Interpolating in the repulsion: masses 3/2, 1 and ∞ and charges −1, −1 and 1.1

In the 3D continuum (ħ = 1), three particles with masses 3/2, 1 and ∞ and charges −1, −1 and 1.1 have
H = p₁²/3 + p₂²/2 + 1/r₁₂ − 1.1/r₁₃ − 1.1/r₂₃.
E is the bottom of the spectrum, with particle 3 fixed.

Final and intermediate bounds are rounded outwards (lower ones down, upper ones up), with their coefficients rounded in the safe direction. Gaps come from the printed bounds.

1. Bazley's bound. Without 1/r₁₂ the ground state is exp(−1.65r₁₃ − 1.1r₂₃), at −0.9075 − 0.605 = −1.5125, and the next level is 0.45375 higher. That alone gives E ≥ −1.5125. The bare ground state has ⟨r₁₂⟩ = 3/3.3 + 3/2.2 − (3·1.65² + 7·1.65·1.1 + 3·1.1²)/(2·(11/4)³) = 463/275, so by Cauchy–Schwarz 1/r₁₂ is at least 1/(463/275) times its projector. That lifts this one state and leaves the next level where it is.
E ≥ −1.5125 + min(1/(463/275), 0.45375) ≥ −1.0588. Let E(c) be the energy with c/r₁₂ as the repulsion. The same value −1.05875 already bounds E(0.764), since 0.45375·(463/275) ≤ 0.764, so the rest of the repulsion has gone unused.

2. A coupling at which nothing binds. Below the threshold, the deeper atom's energy, E(c) would be an eigenvalue (HVZ theorem), with an eigenfunction ψ. Following Lieb, take the inner product of its equation with r₁₃ψ. The p₁² term is positive by Hardy's inequality, particle 2's atom minus E(c) is positive, and particle 1's attraction gives minus its coupling. Adding the same for r₂₃ψ, c⟨(r₁₃ + r₂₃)/r₁₂⟩ is less than the sum of the attractive couplings, and it is at least c by the triangle inequality. At c = 1.1 + 1.1 = 2.2 no eigenvalue can lie below the threshold, so E(2.2) = −0.9075.

3. Chords. E(c) is an infimum of linear functions, so it lies above its chords. More is true: after the best dilation a state has √(−⟨H⟩) = (net attraction)/(2√(kinetic energy)), which is linear in c, so their supremum √(−E) is convex and lies below its chords.
On the chord from c = 0 to 2.2, E = E(1) gives the far end the weight 1/2.2 = 5/11:
E ≥ −(6/11)·1.5125 − (5/11)·0.9075 = −1.2375,
E ≥ −((6/11)·√1.5125 + (5/11)·√0.9075)² ≥ −1.2185.
On the chord from c = 0.764 to 2.2, E = E(1) gives the far end the weight (1 − 0.764)/(2.2 − 0.764) = 59/359:
E ≥ −(300/359)·1.05875 − (59/359)·0.9075 ≥ −1.0339,
E ≥ −((300/359)·√1.05875 + (59/359)·√0.9075)² ≥ −1.0331.

4. A trial state. Any state's mean energy bounds E from above. Put r₁₂ = x + y, r₁₃ = x + z, r₂₃ = y + z, with volume r₁₂r₁₃r₂₃ dx dy dz. For the weight exp(−αx − βy − γz), let Π = αβγ. In units of 1/Π³, the overlap (the integral of 1) is 2(α + β + γ)(αβ + αγ + βγ) − 4Π, and the integral of 1/r₁₂ is 2α²β² + (α + β + γ)Π. By parts, ψ = e^(−F) has ⟨p²⟩ = ⟨∇²F⟩/2. Between two exponentials with exponents a, b and a′, b′ at a particle, its p² gives (a + b)(a′ + b′) − (ab′ + a′b)(1 − cos θ), with θ the angle there, and the integral of 1 − cos θ₁ is 4α²(β + γ). Take ψ = φ + 0.8χ, with φ = exp(3r₁₂ − 8r₁₃ − 7r₂₃) and χ = exp(−8r₁₃ − r₂₃).
φ² has (α, β, γ) = (10, 8, 30), Π = 2400 and overlap 2·48·620 − 4·2400 = 49920. 1/r₁₂ gives 2·80² + 115200 = 128000, 1/r₁₃ gives 2·300² + 115200 = 295200 and 1/r₂₃ gives 2·240² + 115200 = 230400.
Then p₁² gives −3·128000 + 8·295200 = 1977600 and p₂² gives −3·128000 + 7·230400 = 1228800. The kinetic energy is (1/3)·1977600 + (1/2)·1228800 = 1273600 and the net attraction is −128000 + 1.1·295200 + 1.1·230400 = 450160.
φχ has (α, β, γ) = (13, 5, 24), Π = 1560 and overlap 2·42·497 − 4·1560 = 35508. 1/r₁₂ gives 2·65² + 65520 = 73970, 1/r₁₃ gives 2·312² + 65520 = 260208 and 1/r₂₃ gives 2·120² + 65520 = 94320. The three 1 − cos θ give 19604, 3700 and 41472.
Then p₁² gives 40·35508 + 24·19604 = 1890816 and p₂² gives 4·35508 + 3·3700 = 153132. The kinetic energy is (1/3)·1890816 + (1/2)·153132 = 706838 and the net attraction is −73970 + 1.1·260208 + 1.1·94320 = 316010.8.
χ² has (α, β, γ) = (16, 2, 18), Π = 576 and overlap 2·36·356 − 4·576 = 23328. 1/r₁₂ gives 2·32² + 20736 = 22784, 1/r₁₃ gives 2·288² + 20736 = 186624 and 1/r₂₃ gives 2·36² + 20736 = 23328.
Then p₁² gives 8·186624 = 1492992 and p₂² gives 23328. The kinetic energy is (1/3)·1492992 + (1/2)·23328 = 509328 and the net attraction is −22784 + 1.1·186624 + 1.1·23328 = 208163.2.
Relative to φ², the other two have the weights 1.6·(20/13)³ ≈ 5.826127 and 0.64·(25/6)³ = 1250/27. The sums are about 1336794 for the norm, 28971730 for the kinetic energy and 11928460 for the attraction.
Multiplying the exponents by λ gives ⟨H⟩ ≤ 21.673λ² − 8.9231λ. At λ ≈ 0.2059, E ≤ −8.9231²/(4·21.673) ≤ −0.9184.

Result: −1.0331 ≤ E ≤ −0.9184. Relative to the threshold's magnitude, 0.9075, the gaps are 65.5% (no repulsion), 15.5% (Bazley), 35.2% (chord from 0), 33.1% (its square-root form), 12.7% (chord from 0.764) and 12.6% (square-root chord from 0.764). A large basis gives −0.9200 (uncertified), 0.1131 above the lower bound and 0.0016 below the upper. The last particle's binding energy is between 0.0109 and 0.1256.

Second case. Three particles with masses 3/2, 1 and ∞ and charges −1, −0.9 and 1.1 have
H = p₁²/3 + p₂²/2 + 0.9/r₁₂ − 1.1/r₁₃ − 0.99/r₂₃.

1. Bazley's bound. Without 0.9/r₁₂ the ground state is exp(−1.65r₁₃ − 0.99r₂₃), at −0.9075 − 0.49005 = −1.39755, and the next level is 0.3675375 higher. That alone gives E ≥ −1.3976. The bare ground state has ⟨r₁₂⟩ = 3/3.3 + 3/1.98 − (3·1.65² + 7·1.65·0.99 + 3·0.99²)/(2·2.64³) ≤ 1.812, so by Cauchy–Schwarz 0.9/r₁₂ is at least 0.9/1.812 times its projector.
E ≥ −1.39755 + min(0.9/1.812, 0.3675375) ≥ −1.0301. The same value −1.0300125 already bounds E(0.666), since 0.3675375·1.812 ≤ 0.666, so the rest of the repulsion has gone unused.

2. A coupling at which nothing binds. At c = 1.1 + 0.99 = 2.09 no eigenvalue can lie below the threshold, so E(2.09) = −0.9075.

3. Chords.
On the chord from c = 0 to 2.09, E = E(0.9) gives the far end the weight 0.9/2.09 = 90/209:
E ≥ −(119/209)·1.39755 − (90/209)·0.9075 ≥ −1.1866,
E ≥ −((119/209)·√1.39755 + (90/209)·√0.9075)² ≥ −1.1737.
On the chord from c = 0.666 to 2.09, E = E(0.9) gives the far end the weight (0.9 − 0.666)/(2.09 − 0.666) = 117/712:
E ≥ −(595/712)·1.0300125 − (117/712)·0.9075 ≥ −1.0099,
E ≥ −((595/712)·√1.0300125 + (117/712)·√0.9075)² ≥ −1.0094.

4. A trial state. Take ψ = φ + χ/2, with φ = exp(−9r₁₃ − r₂₃) and χ = exp(3r₁₂ − 8r₁₃ − 7r₂₃).
φ² has (α, β, γ) = (18, 2, 20), Π = 720 and overlap 2·40·436 − 4·720 = 32000. 1/r₁₂ gives 2·36² + 28800 = 31392, 1/r₁₃ gives 2·360² + 28800 = 288000 and 1/r₂₃ gives 2·40² + 28800 = 32000.
Then p₁² gives 9·288000 = 2592000 and p₂² gives 32000. The kinetic energy is (1/3)·2592000 + (1/2)·32000 = 880000 and the net attraction is −0.9·31392 + 1.1·288000 + 0.99·32000 = 320227.2.
φχ has (α, β, γ) = (14, 5, 25), Π = 1750 and overlap 2·44·545 − 4·1750 = 40960. 1/r₁₂ gives 2·70² + 77000 = 86800, 1/r₁₃ gives 2·350² + 77000 = 322000 and 1/r₂₃ gives 2·125² + 77000 = 108250. The three 1 − cos θ give 23520, 3900 and 47500.
Then p₁² gives 45·40960 + 27·23520 = 2478240 and p₂² gives 4·40960 + 3·3900 = 175540. The kinetic energy is (1/3)·2478240 + (1/2)·175540 = 913850 and the net attraction is −0.9·86800 + 1.1·322000 + 0.99·108250 = 766495/2.
χ² has (α, β, γ) = (10, 8, 30), Π = 2400 and overlap 2·48·620 − 4·2400 = 49920. 1/r₁₂ gives 2·80² + 115200 = 128000, 1/r₁₃ gives 2·300² + 115200 = 295200 and 1/r₂₃ gives 2·240² + 115200 = 230400.
Then p₁² gives −3·128000 + 8·295200 = 1977600 and p₂² gives −3·128000 + 7·230400 = 1228800. The kinetic energy is (1/3)·1977600 + (1/2)·1228800 = 1273600 and the net attraction is −0.9·128000 + 1.1·295200 + 0.99·230400 = 437616.
Relative to φ², the other two have the weights (72/175)³ ≈ 0.06964394 and (1/4)·(3/10)³ = 0.00675. The sums are about 35189.6 for the norm, 952241 for the kinetic energy and 349872 for the attraction.
Multiplying the exponents by λ gives ⟨H⟩ ≤ 27.061λ² − 9.9424λ. At λ ≈ 0.1837, E ≤ −9.9424²/(4·27.061) ≤ −0.9132.

Result: −1.0094 ≤ E ≤ −0.9132. Relative to the threshold's magnitude, 0.9075, the gaps are 53.4% (no repulsion), 12.9% (Bazley), 30.1% (chord from 0), 28.7% (its square-root form), 10.7% (chord from 0.666) and 10.6% (square-root chord from 0.666). A large basis gives −0.9148 (uncertified). The last particle's binding energy is between 0.0057 and 0.1019.